Two-electron density-matrix bounds for formyl cyanide (NCCHO) with C1–C2 at 2.5 Å, (10e, 10o)

The model geometry is planar Cs, with these bond lengths in Å: C1–O 1.19; C1–C2 1.45; C2–N 1.14; C1–H 1.12. Angles: C1–C2–N 180°, O–C1–C2 127°, H–C1–C2 110°. From there C1–C2 is set to 2.5 Å, the pieces moving rigidly. H is the Coulomb Hamiltonian of 10 electrons in the 10 natural orbitals of a ¹A′ CASSCF/cc-pVDZ solution, with 9 inner orbitals (9 a′) kept full. This finite model is defined by its integrals in double precision, and its lower bounds say nothing about the continuum.

Orbitals (Cs labels; main atomic weights):
1 (a′): σ(C1–H); H 1s 39%, C1 2s 31%
2 (a″): π(C2–N); N 2p 52%, C2 2p 46%
3 (a′): in-plane π(C2–N); N 2p 53%, C2 2p 47%
4 (a″): π(C1–O); O 2p 63%, C1 2p 35%
5 (a′): σ(C1–C2); C2 2p 34%, C2 2s 31%, C1 2p 22%
6 (a′): σ*(C1–C2); C1 2p 34%, C2 2s 17%, C2 2p 16%
7 (a″): π*(C1–O); C1 2p 59%, O 2p 33%
8 (a′): in-plane π*(C2–N); C2 2p 54%, N 2p 46%
9 (a″): π*(C2–N); C2 2p 51%, N 2p 43%
10 (a′): σ*(C1–H); H 1s 51%, C1 2p 29%

The determinant Φ with occupations |2222200000⟩ lies at −205.4486 hartree. E is H's lowest singlet eigenvalue, in millihartree (mEh) from there, and −E will be called the correlation energy. How closely does each positivity condition bound E, and what does it forbid?

Energy bounds are rounded outwards (lower ones down, upper ones up). The gaps and percentages that follow come from the printed numbers, and are rounded down where marked ≥.

⟨H⟩ is linear in the one- and two-electron density matrices (the moments), so its minimum under conditions that every state obeys is a lower bound, here certified in interval arithmetic. The minimizing moments are called the optimum. With annihilators a, occupations n = a†a and their total N, ⟨B†B⟩ ≥ 0 for any linear combination B of monomials aa (D), a†a† (Q) or a†a (G). For aaa (T1) or a†aa (T2), the three-electron terms cancel in ⟨B†B + BB†⟩ ≥ 0. The moments are spin-invariant, and obey the sum rules ⟨X(N − 10)⟩ = ⟨XS_z⟩ = 0 for X = 1 or a†a. So the 10 electrons form 15 singlet and 30 triplet pairs, as do the 10 holes. The 1,358 distinct moments fill blocks of these sizes.
operators | A′ | A″
D, Q, spin 0 | 31 | 24
D, Q, spin 1 | 21 | 24
G, spin 0 | 52 | 48
G, spin 1 | 52 | 48
T1, spin 1/2 | 166 | 164
T1, spin 3/2 | 56 | 64
T2, spin 1/2 | 504 | 496
T2, spin 3/2 | 222 | 228

H couples Φ by V = 161 mEh to a function with occupations |2222020000⟩ that lies Δ = 488 above it, so those two alone reach about Δ/2 − √(V² + Δ²/4) = −48. Full CI (9,772 ¹A′ functions) gives a state Ψ with the leading weights |2222200000⟩ 0.808, |2222020000⟩ 0.069, |2220202000⟩ 0.028, |2112200110⟩ 0.017, |2202200200⟩ 0.015, |2022200020⟩ 0.012 and occupations 1.978, 1.931, 1.931, 1.922, 1.824, 0.178, 0.080, 0.070, 0.069, 0.018. Ψ proves E ≤ −197.371 and is numerically exact, so a lower bound's gap to that is its own slack. Among cheaper upper bounds, CISD (183 functions) gives −172, CISDT (1,035 functions) gives −173 and CISDTQ (3,333 functions) gives −195.77.

In the ladder, Pauli caps each spin orbital at one electron. An eigenvalue is the least value of a condition's mean square over B with coefficients of norm 1, and the last column has those below −10⁻⁵ of the next two conditions, at each optimum.
conditions | E ≥ | gap | gap over −E | seconds | eigenvalues
D | −7534 | 7336.629 | 3717% | 1.5 | Q −4.0, G −20
D+Pauli | −6147 | 5949.629 | 3014% | 1.1 | Q −1.0, G −7.3
DQ | −4047 | 3849.629 | 1950% | 1.2 | G −4.0, T1 −0.50
DG | −235.6 | 38.229 | 19% | 1.4 | Q −0.083, T1 −0.082
DQG | −222.0 | 24.629 | 12% | 1.6 | T1 −0.020, T2 −0.030
DQG+T1 | −205.12 | 7.749 | 3.9% | 5.1 | T2 −0.0059
DQG+T2 | −198.763 | 1.392 | 0.71% | 47 | T1 −0.00008
DQG+T1+T2 | −198.748 | 1.377 | 0.70% | 54 | –

D alone lets orbital 1 [σ(C1–H)] hold 4.70 electrons, and Pauli closes 19% of the D gap.

The D+Pauli optimum violates Q, for example on orbital 3 [in-plane π(C2–N)]. For B = a†₃↑a†₃↓, B†B = (1−n₃↑)(1−n₃↓) = 1 − n₃↑ − n₃↓ + n₃↑n₃↓ has the mean 0.020 in Ψ, but −0.924 in that optimum. In all, Q closes 35% of the D+Pauli gap. Imposing this inequality alone gives E ≥ −5985, or 7.7% of the gain from Q.

The DQ optimum violates G, for example on orbitals 3 [in-plane π(C2–N)] and 6 [σ*(C1–C2)]. For B = a†₃↑a₆↓, B†B = (1−n₃↑)n₆↓ = n₆↓ − n₃↑n₆↓ has the mean 0.005 in Ψ, but −0.742 in that optimum. In all, G closes 99.4% of the DQ gap. Imposing this inequality alone gains next to nothing. All of G on these 2 orbitals gains next to nothing.

The DG optimum violates Q, for example on orbitals 1 [σ(C1–H)], 5 [σ(C1–C2)] and 6 [σ*(C1–C2)]. Take B₁ = a†₆↑a†₆↓, B₂ = a†₅↑a†₅↓ and B₃ = a†₁↑a†₁↓.
rounded mean of | Ψ | DG
B₁†B₁ = (1−n₆↑)(1−n₆↓) = 1 − n₆↑ − n₆↓ + n₆↑n₆↓ | 0.901 | 0.873
B₂†B₂ = (1−n₅↑)(1−n₅↓) = 1 − n₅↑ − n₅↓ + n₅↑n₅↓ | 0.079 | 0.076
B₃†B₃ = (1−n₁↑)(1−n₁↓) = 1 − n₁↑ − n₁↓ + n₁↑n₁↓ | 0.009 | 0.015
B₁†B₂ = a₆↓a₆↑a†₅↑a†₅↓ = a†₅↑a†₅↓a₆↓a₆↑ | −0.263 | −0.274
B₁†B₃ = a₆↓a₆↑a†₁↑a†₁↓ = a†₁↑a†₁↓a₆↓a₆↑ | −0.026 | −0.111
B₂†B₃ = a₅↓a₅↑a†₁↑a†₁↓ = a†₁↑a†₁↓a₅↓a₅↑ | 0.007 | 0.004
For B = B₁ + 2B₂ + 2B₃, the last column gives ⟨B†B⟩ = 0.873 + 4×0.076 + 4×0.015 − 4×0.274 − 4×0.111 + 8×0.004 = −0.271, against 0.153 in Ψ. In all, Q closes 36% of the DG gap. Imposing this 3×3 block alone gives E ≥ −234.5, or 8.1% of the gain from Q. All of Q on these 3 orbitals gives E ≥ −233.5, or 15% of that gain.

The DQG optimum violates T1, for example on orbitals 2 [π(C2–N)], 5 [σ(C1–C2)], 6 [σ*(C1–C2)] and 9 [π*(C2–N)]. Take B₁ = a₆↓a₆↑a₂↑ and B₂ = a₉↓a₆↑a₅↑ (braces are anticommutators).
rounded mean of | Ψ | DQG
{B₁†, B₁} = n₂↑n₆↑n₆↓ + (1−n₂↑)(1−n₆↑)(1−n₆↓) = 1 − n₂↑ − n₆↑ − n₆↓ + n₂↑n₆↑ + n₂↑n₆↓ + n₆↑n₆↓ | 0.103 | 0.119
{B₂†, B₂} = n₅↑n₆↑n₉↓ + (1−n₅↑)(1−n₆↑)(1−n₉↓) | 0.008 | −0.003
{B₁†, B₂} = [n₆↑ + (1−n₆↑)]a†₂↑a†₆↓a₉↓a₅↑ = a†₂↑a†₆↓a₉↓a₅↑ | −0.020 | −0.029
The last column's −0.003 for B₂ is already impossible, and the cross term makes it worse. For B = B₁ + 3B₂, ⟨B†B + BB†⟩ = 0.119 − 9×0.003 − 6×0.029 = −0.082, against 0.055 in Ψ. In all, T1 closes 69% of the DQG gap. Imposing this 2×2 block alone gives E ≥ −221.7, or 1.8% of the gain from T1. All of T1 on these 4 orbitals gives E ≥ −221.0, or 5.9% of that gain.

The DQG optimum violates T2, for example on orbitals 3 [in-plane π(C2–N)], 6 [σ*(C1–C2)] and 8 [in-plane π*(C2–N)]. For B = a†₆↓a₈↑a₃↑, {B†, B} = n₃↑(1−n₆↓)n₈↑ + (1−n₃↑)n₆↓(1−n₈↑) = n₆↓ − n₃↑n₆↓ + n₃↑n₈↑ − n₆↓n₈↑ has the mean 0.002 in Ψ, but −0.009 in that optimum. In all, T2 closes 94% of the DQG gap. Imposing this inequality alone gives E ≥ −221.8, or 0.9% of the gain from T2. All of T2 on these 3 orbitals gives E ≥ −221.7, or 1.3% of that gain.

The DQG+T1 optimum violates T2, for example on orbitals 2 [π(C2–N)], 3 [in-plane π(C2–N)], 5 [σ(C1–C2)], 6 [σ*(C1–C2)] and 8 [in-plane π*(C2–N)]. Take B₁ = a†₆↓a₈↑a₅↑, B₂ = a†₂↓a₃↑a₂↑, B₃ = a†₈↓a₈↑a₃↑ and B₄ = a†₅↓a₅↑a₃↑, with {B₁†, B₂} = 0.
rounded mean of | Ψ | DQG+T1
{B₁†, B₁} = n₅↑(1−n₆↓)n₈↑ + (1−n₅↑)n₆↓(1−n₈↑) = n₆↓ − n₅↑n₆↓ + n₅↑n₈↑ − n₆↓n₈↑ | 0.1051 | 0.1084
{B₂†, B₂} = n₂↑(1−n₂↓)n₃↑ + (1−n₂↑)n₂↓(1−n₃↑) | 0.0105 | 0.0114
{B₃†, B₃} = n₃↑n₈↑(1−n₈↓) + (1−n₃↑)(1−n₈↑)n₈↓ | 0.0065 | 0.0069
{B₄†, B₄} = n₃↑n₅↑(1−n₅↓) + (1−n₃↑)(1−n₅↑)n₅↓ | 0.0056 | 0.0059
{B₁†, B₃} = −[n₈↑ + (1−n₈↑)]a†₅↑a†₈↓a₆↓a₃↑ = −a†₅↑a†₈↓a₆↓a₃↑ | −0.0207 | −0.0235
{B₁†, B₄} = −[n₅↑ + (1−n₅↑)]a†₅↓a†₈↑a₆↓a₃↑ = −a†₅↓a†₈↑a₆↓a₃↑ | 0.0021 | 0.0013
{B₂†, B₃} = −[n₃↑ + (1−n₃↑)]a†₂↑a†₈↓a₈↑a₂↓ = −a†₂↑a†₈↓a₈↑a₂↓ | −0.0032 | −0.0045
{B₂†, B₄} = −[n₃↑ + (1−n₃↑)]a†₂↑a†₅↓a₅↑a₂↓ = −a†₂↑a†₅↓a₅↑a₂↓ | 0.0037 | 0.0055
{B₃†, B₄} = [n₃↑ + (1−n₃↑)]a†₅↓a†₈↑a₈↓a₅↑ = a†₅↓a†₈↑a₈↓a₅↑ | −0.0008 | −0.0002
For B = B₁ + 2B₂ + 4B₃ − 2B₄, the last column gives ⟨B†B + BB†⟩ = 0.1084 + 4×0.0114 + 16×0.0069 + 4×0.0059 − 8×0.0235 − 4×0.0013 − 16×0.0045 − 8×0.0055 + 16×0.0002 = −0.0180, against 0.0315 in Ψ. In all, T2 closes 82% of the DQG+T1 gap. Imposing this 4×4 block alone gives E ≥ −205.09, or 0.5% of the gain from T2. All of T2 on these 5 orbitals gives E ≥ −205.09, or 0.5% of that gain.

The optima's moments, here and above, are uncertified. In this selection, n with no arrow counts both spins, and S is an orbital's spin.
rounded mean of | Ψ | DQG+T1+T2 | DQG+T1 | DQG | DQ
n₁ | 1.978 | 1.977 | 1.975 | 1.971 | 1.000
n₂ | 1.931 | 1.928 | 1.923 | 1.908 | 1.000
n₃ | 1.931 | 1.928 | 1.922 | 1.907 | 1.000
n₄ | 1.922 | 1.921 | 1.918 | 1.915 | 1.000
n₅ | 1.824 | 1.823 | 1.818 | 1.804 | 1.000
n₆ | 0.178 | 0.180 | 0.188 | 0.219 | 1.000
n₇ | 0.080 | 0.081 | 0.087 | 0.091 | 1.000
n₈ | 0.070 | 0.072 | 0.076 | 0.082 | 1.000
n₉ | 0.069 | 0.071 | 0.075 | 0.080 | 1.000
n₁₀ | 0.018 | 0.018 | 0.019 | 0.023 | 1.000
a†₆↑a†₆↓a₅↓a₅↑ | −0.263 | −0.263 | −0.262 | −0.276 | −0.081
a†₇↑a†₇↓a₄↓a₄↑ | −0.176 | −0.177 | −0.178 | −0.180 | −0.031
a†₈↑a†₈↓a₃↓a₃↑ | −0.133 | −0.135 | −0.138 | −0.148 | 0.000
S₃·S₈ | −0.013 | −0.013 | −0.015 | −0.013 | 0.000
S₂·S₉ | −0.011 | −0.012 | −0.013 | −0.012 | 0.051

So −198.748 ≤ E ≤ −197.371. CISD provably holds at least 172/222.0 ≥ 77.4% of the correlation energy by DQG, and 172/198.748 ≥ 86.5% by DQG+T1+T2.